Which occupied and virtual blocks of T1 and T2 matter: 10 electrons in 8 orbitals of the cation O[CH+]OO

The cation CH₃O₃⁺ (SMILES O[CH+]OO, with its heavy atoms numbered from the left). Bond lengths in Å: O1–C 1.25; C–O3 1.26; O3–O4 1.40; O4–H7 0.98. We keep 10 electrons in 8 localized RHF/6-31G* orbitals, and freeze the other 22. Filled in the mean field: 1 = σ(O4–H7), 2 = σ(O3–O4), 3 = sp(O4), 4 = π(O1–C), 5 = p(O4). Empty: 6 = π*(O1–C–O3), 7 = σ*(O3–O4), 8 = σ*(O4–H7).

H = Σ h_pq E_pq + ½ Σ (pq|rs)(E_pq E_rs − δ_qr E_ps), where E_pq = a_p†a_q + b_p†b_q, and a and b annihilate up and down electrons. Our bounds are for this finite model, defined by these rounded integrals, with h_pq = h_qp, (pq|rs) = (qp|rs) = (rs|pq) and all others zero. Repulsion integrals under 15 were replaced by their mean field. All energies are in millihartree.
h11 = −5950, h22 = −5564, h33 = −6027, h44 = −3210, h55 = −5750, h66 = −2952, h77 = −5021, h88 = −4144, h12 = −234, h13 = −326, h17 = 57, h18 = −968, h23 = −269, h27 = 843, h28 = 3, h37 = 41, h38 = 82, h45 = 5, h46 = −51, h56 = 203, h78 = −54
(11|11) = 884, (11|22) = 507, (11|33) = 586, (11|44) = 173, (11|55) = 680, (11|66) = 213, (11|77) = 565, (11|88) = 706, (22|22) = 777, (22|33) = 533, (22|44) = 233, (22|55) = 555, (22|66) = 345, (22|77) = 716, (22|88) = 415, (33|33) = 908, (33|44) = 216, (33|55) = 736, (33|66) = 242, (33|77) = 611, (33|88) = 496, (44|44) = 690, (44|55) = 200, (44|66) = 442, (44|77) = 222, (44|88) = 161, (55|55) = 794, (55|66) = 241, (55|77) = 614, (55|88) = 541, (66|66) = 544, (66|77) = 324, (66|88) = 194, (77|77) = 731, (77|88) = 459, (88|88) = 672
(12|12) = 27, (13|13) = 22, (15|15) = 69, (17|17) = 38, (18|18) = 172, (23|23) = 33, (25|25) = 26, (27|27) = 220, (35|35) = 105, (37|37) = 64, (38|38) = 33, (46|46) = 92, (57|57) = 30, (58|58) = 24, (78|78) = 19
(11|13) = 26, (11|18) = 111, (11|27) = −157, (11|28) = 18, (11|37) = 29, (11|38) = 44, (11|56) = −37, (22|12) = 41, (22|17) = −44, (22|18) = 105, (22|23) = 39, (22|27) = 42, (22|37) = −69, (22|38) = −23, (22|46) = −36, (22|56) = −16, (33|17) = 26, (33|18) = 159, (33|27) = −179, (33|28) = −29, (33|38) = −52, (33|56) = −42, (33|78) = 46, (44|18) = 20, (44|27) = 17, (44|38) = −15, (44|46) = 122, (44|56) = 15, (55|12) = 19, (55|13) = 35, (55|18) = 170, (55|23) = 21, (55|27) = −172, (55|56) = −45, (55|78) = 17, (66|18) = 24, (66|27) = 71, (66|37) = −24, (66|46) = −45, (66|56) = 23, (77|12) = 28, (77|17) = −28, (77|18) = 136, (77|23) = 24, (77|27) = −19, (77|37) = −45, (77|38) = −17, (77|46) = −32, (77|56) = −25, (88|27) = −115, (88|28) = 18, (88|37) = 18, (88|38) = 42, (88|56) = −28
(12|17) = −30, (12|37) = −16, (12|78) = −16, (13|18) = 24, (13|37) = 22, (13|38) = 16, (15|25) = 16, (15|35) = 50, (15|58) = 33, (17|28) = −15, (17|37) = 23, (17|78) = 22, (18|27) = −65, (18|38) = −18, (23|27) = −19, (23|37) = −42, (23|38) = −19, (25|35) = 21, (25|57) = −26, (27|46) = −16, (27|56) = 18, (35|57) = −19, (35|58) = 20, (37|38) = 25

We want the energy E of the lowest singlet to within 0.7, using only some blocks of the three-index conditions. A block takes each factor from one class of the mean field's orbitals: occupied (o), {1,2,3,4,5}; virtual (v), {6,7,8}. The variational 2-RDM (two-electron reduced density matrix) lower bound, or bootstrap, is a semidefinite program. Its unknowns are the one- and two-body moments (expectation values), and it minimizes ⟨H⟩ under conditions that the true state meets. The moments that it finds, the minimizer, need not be those of any state. They can be taken real, and averaged over spin rotations and the changes of orbitals' signs that leave H unchanged. We start with the sum rules ⟨N⟩ = 10, ⟨E_pq N⟩ = 10⟨E_pq⟩ and ⟨S²⟩ = 0, and with ⟨O†O⟩ ≥ 0 for every O that removes two electrons (the P condition), adds two (Q) or moves one (G). At each step we try further conditions, shortlist them, and from that list keep the cheapest that meets the target, or else the cheapest that gains at least nine tenths as much as the best. A new block can be a matrix of its own, or share one with other blocks, which adds the entries between them. If it joins the last matrix that we kept, we count only the rise in cost.

For orbital 1, say, α1 = a1†a1, β1 = b1†b1, α1′ = 1 − α1, n1 = E11, m1 = 2 − n1, S1 is its spin, and z1 and d1 project on zero and double occupation. A configuration lists the number of electrons in each orbital. The upper bound comes from a truncated configuration-interaction (CI) trial state, here multireference CISD (up to two electrons moved from 22222000, 20222020 or 02222002), at −31900.29. Its main configurations, with their weights rounded down, are 22222000 96.0%, 20222020 1.6%, 02222002 0.66%, 22202200 0.59%, 11222011 0.21%, 22212100 0.11%. We build several such states with the help of full CI, which is affordable here, and pick one with a small error. Full CI also guides the search, by showing how much is left to gain. Numbers are computed in floating point unless they are called proved. Proved bounds are rounded outwards. Unproved energies and gains can be off by 1 in their last digit, as we round them so that they add up. Working uses the printed numbers, an expectation value given without working uses the unrounded moments, and a 0 may be a small number rounded.

Step 1. P, Q and G give −31904.87, which leaves a gap of 4.58. We show a few of the moments, rounded, in units of 10⁻⁴. We mostly pick ones that differ a lot from the trial state's, or that a test below depends on.
moment | meaning | trial state | minimizer
d8 | σ*(O4–H7) doubly occupied | 84 | 105
m1m2 | holes in σ(O4–H7) times holes in σ(O3–O4) | 31 | 111
m1n8 | holes in σ(O4–H7) times electrons in σ*(O4–H7) | 323 | 386
m4n8 | holes in π(O1–C) times electrons in σ*(O4–H7) | 2 | 237
n6n8 | electrons in π*(O1–C–O3) times electrons in σ*(O4–H7) | 2 | 205
E81² | a pair from σ(O4–H7) to σ*(O4–H7) | −1650 | −1785
E21E87 | electrons from σ(O4–H7) to σ(O3–O4) and from σ*(O3–O4) to σ*(O4–H7) | 157 | 227
Against the trial state, the minimizer changes the terms of H that move no electrons by +7.6. Among the others, it saves most on moving a pair from σ(O4–H7) to σ*(O4–H7) (−2.3), then a pair from σ(O3–O4) to σ*(O3–O4) (−1.4), then a pair from π(O1–C) to π*(O1–C–O3) (−1.2).
With K = n6 + n7 + n8 electrons excited, ⟨K(K − 1)⟩/⟨K⟩ would be 1 for double excitations alone. It is 1.01 in the trial state and 1.99 in the minimizer, whose excitations come in larger bunches.

To find the numbered tests, we scan thousands of simple three-index inequalities at the minimizer, and pick a few that it breaks, favouring short ones with a large estimated gain.

Erdahl's T2 condition is ⟨O†O + OO†⟩ ≥ 0 for any sum O of products of a creator followed by two annihilators. The three-body terms cancel.
(1) This tests the amplitude for moving two electrons from σ(O4–H7) and σ*(O3–O4) to σ(O3–O4) and σ*(O4–H7) with the T2 operators u = b8†a1a8, v = b1†a1a8 and w = b7†a2a8, writing (u,v) for ⟨u†v + vu†⟩.
(u,u) = ⟨α1α8β8′ + α1′α8′β8⟩ = ⟨½ n8 − d8 + ⅔ S1·S8⟩ = ½(231) − 105 + ⅔(−12) = 2.5
(v,v) = ⟨α1β1′α8 + α1′β1α8′⟩ = ⟨½ m1 − z1 + ⅔ S1·S8⟩ = ½(202) − 87 + ⅔(−12) = 6
(w,w) = ⟨α2β7′α8 + α2′β7α8′⟩ = ⟨½ n8 + ¼ m2n7 − ¼ m2n8 − ¼ n7n8 + ⅓ S2·S7 + ⅓ S2·S8 + ⅓ S7·S8⟩ = ½(231) + ¼(780) − ¼(92) − ¼(158) + ⅓(−23) + ⅓(14) + ⅓(−14) ≈ 240
(u,v) = ⟨b8†b1α1′ − b8†b1α8⟩ = ⟨−½ E81n8 + ½ E81m1⟩ = −½(36) + ½(28) = −4
(u,w) = ⟨−a2†b8†b7a1⟩ = ⟨−⅓ E21E87 − ⅙ E81E27⟩ = −⅓(227) − ⅙(−183) ≈ −45
(v,w) = ⟨−a1†b7†b1a2⟩ = ⟨⅙ E72m1 − ⅓ E71E12⟩ = ⅙(−30) − ⅓(2) ≈ −5.7
For O = 5u + 2v + w, (O,O) = 25(2.5) + 4(6) + 240 + 20(−4) + 10(−45) + 4(−5.7) ≈ −226, which is impossible. The trial state gives 133.

(2) This tests a diagonal element of T2 on σ(O4–H7), σ(O3–O4) and σ*(O4–H7), with u = E28a1.
(u,u) = ⟨m1 − ½ m1m2 − ½ m1n8 + ½ m2n8 − 2 S2·S8⟩ = 202 − ½(111) − ½(386) + ½(92) − 2(14) = −28.5, which is impossible. The trial state gives 7.9.

T1 is like T2, but for products of three annihilators.
A condition's cost is its number of Lagrange multipliers: one for an equation or inequality, and r(r + 1)/2 for each spin block with r rows, which makes 6304 for P, Q and G. Its least eigenvalue is that of its matrix at the current minimizer, in the moments' units, with a row for each distinct product of operators. Its gain is the rise in the bound when we add it and solve again.
condition | cost | least eigenvalue | gain
T1 on ooo | 875 | 9685 | 0.00
T1 on oov | 3315 | −14 | 0.32
T1 on ovv | 1155 | −13 | 0.33
T1 on vvv | 37 | 9676 | 0.00
T2 on o†oo | 9150 | −3.7 | 0.07
T2 on o†ov | 14175 | −25 | 1.01
T2 on o†vv | 1155 | 9663 | 0.00
T2 on v†oo | 3315 | 9666 | 0.00
T2 on v†ov | 5130 | −20 | 0.36
T2 on v†vv | 423 | −7.2 | 0.03
We keep T2 on o†ov, and the gap falls to 3.57.

Step 2.
moment | meaning | trial state | minimizer
d8 | σ*(O4–H7) doubly occupied | 84 | 102
m4n6 | holes in π(O1–C) times electrons in π*(O1–C–O3) | 259 | 320
m4n8 | holes in π(O1–C) times electrons in σ*(O4–H7) | 2 | 214
n6n8 | electrons in π*(O1–C–O3) times electrons in σ*(O4–H7) | 2 | 224
E81² | a pair from σ(O4–H7) to σ*(O4–H7) | −1650 | −1732
⟨K(K − 1)⟩/⟨K⟩ is 1.97, against 1.01 in the trial state.

(3) This tests the amplitude for moving an electron from σ*(O3–O4) to σ*(O4–H7) with the T2 operators u = b7†a7a8, v = b8†a1a8 and w = b8†a7a8.
(u,u) = ⟨α7β7′α8 + α7′β7α8′⟩ = ⟨½ n7 − d7 + ⅔ S7·S8⟩ = ½(462) − 204 + ⅔(−8) ≈ 21.7
(v,v) = ⟨α1α8β8′ + α1′α8′β8⟩ = ⟨½ n8 − d8 + ⅔ S1·S8⟩ = ½(223) − 102 + ⅔(−13) ≈ 0.8
(w,w) = ⟨α7α8β8′ + α7′α8′β8⟩ = ⟨½ n8 − d8 + ⅔ S7·S8⟩ = ½(223) − 102 + ⅔(−8) ≈ 4.2
(u,v) = ⟨−a7†b8†b7a1⟩ = ⟨−⅙ E81n7 − ⅓ E71E87⟩ = −⅙(−21) − ⅓(−16) ≈ 8.8
(u,w) = ⟨b8†b7 − b8†b7α7 − b8†b7α8⟩ = ⟨½ E87 − ½ E87n8 − ½ n7E87⟩ = ½(−1) − ½(9) − ½(27) = −18.5
(v,w) = ⟨a7†a1α8 − a7†a1β8⟩ = ⟨−⅙ E71n8 − ⅓ E81E78⟩ = −⅙(1) − ⅓(2) ≈ −0.8
For O = u − v + w, (O,O) = 21.7 + 0.8 + 4.2 − 2(8.8) + 2(−18.5) − 2(−0.8) = −26.3, which is impossible. The trial state gives 20.6.

(4) This tests a diagonal element of T1 on π(O1–C) and π*(O1–C–O3), with u = a4a6b6.
(u,u) = ⟨α4α6β6 + α4′α6′β6′⟩ = ⟨½ m4 + d6 − ½ m4n6⟩ = ½(168) + 72 − ½(320) = −4, which is impossible. The trial state gives 0.

From here on we list a block on its own only if its least eigenvalue is negative, and among the six lowest for single blocks. We try only a few shared matrices: up to five that add a block to the last matrix that we kept and, from step 3, up to two that pair new blocks of the other type, T1 or T2. Where there are more to choose from, we compare their least eigenvalues, and favour low ones. We solve with 14 conditions, and list 10.
condition | cost | least eigenvalue | gain
T1 on oov | 3315 | −10 | 0.22
T1 on ovv | 1155 | −11 | 0.17
T2 on o†oo | 9150 | −0.23 | 0.00
T2 on v†ov | 5130 | −12 | 0.16
T2 on v†vv | 423 | −15 | 0.05
T2 on o†ov and o†oo in one matrix | 31650 | −18 | 0.53
T2 on o†ov and o†vv in one matrix | 9030 | −3.2 | 0.10
T2 on o†ov and v†oo in one matrix | 16815 | −34 | 0.80
T2 on o†ov and v†ov in one matrix | 22005 | −27 | 0.96
T2 on o†ov and v†vv in one matrix | 5148 | −22 | 0.34
We keep T2 on o†ov and v†ov in one matrix, and the gap falls to 2.61.

Step 3. The unit is now 10⁻⁵.
moment | meaning | trial state | minimizer
m2m4 | holes in σ(O3–O4) times holes in π(O1–C) | 79 | 636
m2n6 | holes in σ(O3–O4) times electrons in π*(O1–C–O3) | 149 | 927
m4n8 | holes in π(O1–C) times electrons in σ*(O4–H7) | 18 | 1378
n6n8 | electrons in π*(O1–C–O3) times electrons in σ*(O4–H7) | 19 | 1435
E71E82 | electrons from σ(O4–H7) to σ*(O3–O4) and from σ(O3–O4) to σ*(O4–H7) | −638 | 468
⟨K(K − 1)⟩/⟨K⟩ is 1.70, against 1.01 in the trial state.

(5) This tests the amplitude for moving an electron from sp(O4) to σ*(O3–O4) with the T1 operators u = a2a6a7 and v = a2a3a6.
(u,u) = ⟨α2α6α7 + α2′α6′α7′⟩ = ⟨½ m2 − ¼ m2n6 − ¼ m2n7 + ¼ n6n7 + ⅓ S2·S6 + ⅓ S2·S7 + ⅓ S6·S7⟩ = ½(3974) − ¼(927) − ¼(7579) + ¼(939) + ⅓(−28) + ⅓(−239) + ⅓(−54) = −11.75, which is already impossible
(v,v) = ⟨α2α3α6 + α2′α3′α6′⟩ = ⟨½ n6 + ¼ m2m3 − ¼ m2n6 − ¼ m3n6 + ⅓ S2·S3 + ⅓ S2·S6 + ⅓ S3·S6⟩ = ½(1844) + ¼(297) − ¼(927) − ¼(246) + ⅓(−49) + ⅓(−28) + ⅓(−11) ≈ 674
(u,v) = ⟨a7†a3α2′ − a7†a3α6⟩ = ⟨⅙ E73m2 − ⅙ E73n6 + ⅙ E72E23 + ⅙ E63E76⟩ = ⅙(−77) − ⅙(536) + ⅙(43) + ⅙(−284) ≈ −142
For O = 5u + v, (O,O) = 25(−11.75) + 674 + 10(−142) ≈ −1040, which is impossible. The trial state gives 1049.

(6) This tests the amplitude for moving an electron from sp(O4) to σ*(O3–O4) with the T2 operators u = b4†a2a7 and v = b4†a2a3.
(u,u) = ⟨α2β4′α7 + α2′β4α7′⟩ = ⟨½ m2 − ¼ m2m4 − ¼ m2n7 + ¼ m4n7 + ⅓ S2·S4 + ⅓ S2·S7 + ⅓ S4·S7⟩ = ½(3974) − ¼(636) − ¼(7579) + ¼(620) + ⅓(3) + ⅓(−239) + ⅓(1) ≈ 9.9
(v,v) = ⟨α2α3β4′ + α2′α3′β4⟩ = ⟨½ m4 + ¼ m2m3 − ¼ m2m4 − ¼ m3m4 + ⅓ S2·S3 + ⅓ S2·S4 + ⅓ S3·S4⟩ = ½(1618) + ¼(297) − ¼(636) − ¼(217) + ⅓(−49) + ⅓(3) + ⅓(−2) = 654
(u,v) = ⟨−a7†a3α2′ + a7†a3β4′⟩ = ⟨−⅙ E73m2 + ⅓ E73m4 − ⅙ E72E23 − ⅙ E74E43⟩ = −⅙(−77) + ⅓(525) − ⅙(43) − ⅙(265) = 136.5
For O = 6u − v, (O,O) = 36(9.9) + 654 − 12(136.5) ≈ −628, which is impossible. The trial state gives 1199.

We solve with 14 conditions, and list 8.
condition | cost | least eigenvalue | gain
T1 on oov | 3315 | −7.2 | 0.00
T1 on ovv | 1155 | −31 | 0.10
T2 on o†ov, v†ov and o†oo in one matrix | 45150 | −69 | 0.82
T2 on o†ov, v†ov and o†vv in one matrix | 13755 | −231 | 0.38
T2 on o†ov, v†ov and v†oo in one matrix | 24915 | −193 | 0.94
T2 on o†ov, v†ov and v†vv in one matrix | 7983 | −41 | 0.20
T1 on ooo and ovv in one matrix | 3980 | −95 | 0.45
T1 on oov and ovv in one matrix | 8295 | −49 | 0.20
The last addition has cut the gain of T1 on oov from 0.22 to 0.00. We keep T2 on o†ov, v†ov and v†oo in one matrix, and the gap falls to 1.67.

Step 4.
moment | meaning | trial state | minimizer
m4n6 | holes in π(O1–C) times electrons in π*(O1–C–O3) | 2586 | 2992
m4n8 | holes in π(O1–C) times electrons in σ*(O4–H7) | 18 | 446
n6n8 | electrons in π*(O1–C–O3) times electrons in σ*(O4–H7) | 19 | 475
E72 | an electron from σ(O3–O4) to σ*(O3–O4) | −2093 | −2650
E81E72 | electrons from σ(O4–H7) to σ*(O4–H7) and from σ(O3–O4) to σ*(O3–O4) | 8172 | 8781
Against the trial state, the minimizer changes the terms of H that move no electrons by +4.54. Among the others, it saves most on moving an electron from σ(O3–O4) to σ*(O3–O4) (−0.92), then two electrons from σ(O4–H7) and σ(O3–O4) to σ*(O3–O4) and σ*(O4–H7) (−0.84), then a pair from π(O1–C) to π*(O1–C–O3) (−0.78).
⟨K(K − 1)⟩/⟨K⟩ is 1.21, against 1.01 in the trial state.

(7) This tests the amplitude for moving an electron from σ*(O3–O4) to σ*(O4–H7) with the T1 operators u = a4a6a8 and v = a4a6a7.
(u,u) = ⟨α4α6α8 + α4′α6′α8′⟩ = ⟨½ m4 − ¼ m4n6 − ¼ m4n8 + ¼ n6n8 + ⅓ S4·S6 + ⅓ S4·S8 + ⅓ S6·S8⟩ = ½(1576) − ¼(2992) − ¼(446) + ¼(475) + ⅓(−119) + ⅓(−41) + ⅓(−4) ≈ −7.4, which is already impossible
(v,v) = ⟨α4α6α7 + α4′α6′α7′⟩ = ⟨½ m4 − ¼ m4n6 − ¼ m4n7 + ¼ n6n7 + ⅓ S4·S6 + ⅓ S4·S7 + ⅓ S6·S7⟩ = ½(1576) − ¼(2992) − ¼(156) + ¼(360) + ⅓(−119) + ⅓(−12) + ⅓(−76) = 22
(u,v) = ⟨−a8†a7α4′ + a8†a7α6⟩ = ⟨−⅙ E87m4 + ⅙ E87n6 − ⅙ E84E47 − ⅙ E67E86⟩ = −⅙(−90) + ⅙(−3) − ⅙(−81) − ⅙(−43) ≈ 35
For O = 2u − v, (O,O) = 4(−7.4) + 22 − 4(35) ≈ −148, which is impossible. The trial state gives 20.5.

We solve with 12 conditions, and list 7.
condition | cost | least eigenvalue | gain
T1 on oov | 3315 | −5.2 | 0.00
T1 on ovv | 1155 | −34 | 0.14
T2 on o†ov, v†ov, v†oo and o†oo in one matrix | 56025 | −64 | 0.70
T2 on o†ov, v†ov, v†oo and o†vv in one matrix | 17580 | −39 | 0.30
T2 on o†ov, v†ov, v†oo and v†vv in one matrix | 10278 | −61 | 0.57
T1 on oov and ovv in one matrix | 8295 | −46 | 0.25
T1 on ooo and ovv in one matrix | 3980 | −42 | 0.24
The last addition has raised the gain of T1 on ovv from 0.10 to 0.14. We keep T2 on o†ov, v†ov, v†oo and o†oo in one matrix, and the gap falls to 0.97.

Step 5. The unit is now 10⁻⁴.
moment | meaning | trial state | minimizer
m4n6 | holes in π(O1–C) times electrons in π*(O1–C–O3) | 259 | 287
m4n8 | holes in π(O1–C) times electrons in σ*(O4–H7) | 2 | 31
n6n8 | electrons in π*(O1–C–O3) times electrons in σ*(O4–H7) | 2 | 32
E72 | an electron from σ(O3–O4) to σ*(O3–O4) | −209 | −228
E64² | a pair from π(O1–C) to π*(O1–C–O3) | −1548 | −1625

(8) This tests the amplitude for moving an electron from σ(O3–O4) to σ*(O3–O4) with the T1 operators u = a4a6a7, v = a4a6a8 and w = a2a4a6.
(u,u) = ⟨α4α6α7 + α4′α6′α7′⟩ = ⟨½ m4 − ¼ m4n6 − ¼ m4n7 + ¼ n6n7 + ⅓ S4·S6 + ⅓ S4·S7 + ⅓ S6·S7⟩ = 1
(v,v) = ⟨α4α6α8 + α4′α6′α8′⟩ = ⟨½ m4 − ¼ m4n6 − ¼ m4n8 + ¼ n6n8 + ⅓ S4·S6 + ⅓ S4·S8 + ⅓ S6·S8⟩ = 0
(w,w) = ⟨α2α4α6 + α2′α4′α6′⟩ = ⟨½ n6 + ¼ m2m4 − ¼ m2n6 − ¼ m4n6 + ⅓ S2·S4 + ⅓ S2·S6 + ⅓ S4·S6⟩ = 6
(u,v) = ⟨−a8†a7α4′ + a8†a7α6⟩ = ⟨−⅙ E87m4 + ⅙ E87n6 − ⅙ E84E47 − ⅙ E67E86⟩ = 1
(u,w) = ⟨−a7†a2α4′ + a7†a2α6⟩ = ⟨−⅙ E72m4 + ⅙ E72n6 − ⅙ E74E42 − ⅙ E62E76⟩ = −3
(v,w) = ⟨−a8†a2α4′ + a8†a2α6⟩ = ⟨−⅙ E82m4 + ⅙ E82n6 − ⅙ E84E42 − ⅙ E62E86⟩ = 0
For O = 2u − 2v + w, (O,O) = 4(1) + 4(0) + 6 − 8(1) + 4(−3) − 4(0) = −10, which is impossible. The trial state gives 3.7.

We solve with 10 conditions, and list 5.
condition | cost | least eigenvalue | gain
T1 on ovv | 1155 | −0.92 | 0.04
T2 on o†ov, v†ov, v†oo, o†oo and o†vv in one matrix | 23955 | −5.9 | 0.42
T2 on o†ov, v†ov, v†oo, o†oo and v†vv in one matrix | 14103 | −3.6 | 0.42
T1 on ooo and ovv in one matrix | 3980 | −1.7 | 0.06
T1 on oov and ovv in one matrix | 8295 | −1.4 | 0.06
We keep T2 on o†ov, v†ov, v†oo, o†oo and v†vv in one matrix, and the gap falls to 0.55.

T2′ extends T2 by letting each of its two squares add its own single annihilators, on any of the same orbitals, to O.
These five additions cost 131223, and meet the target. For comparison, P, Q and G would leave 2.65 with all of T1 at a cost of 15792, or 0.40 with all of T2′ at a cost of 164856.

For the conditions that we kept, the Lagrange multipliers write H as a constant plus terms with nonnegative expectation values (a sum-of-squares certificate, too long to print). Rounding them and the trial state, checking in exact arithmetic and rounding the result outwards proves −31900.84 ≤ E ≤ −31900.28.
Evaluating the certificate in the trial state shows where the remaining gap is, rounded so as to add up: 0.01 in P, 0.07 in Q, 0.03 in G and 0.44 in T2 on o†ov, v†ov, v†oo, o†oo and v†vv in one matrix. Full CI gives −31900.61, so 0.32 of the gap is the trial state's own error.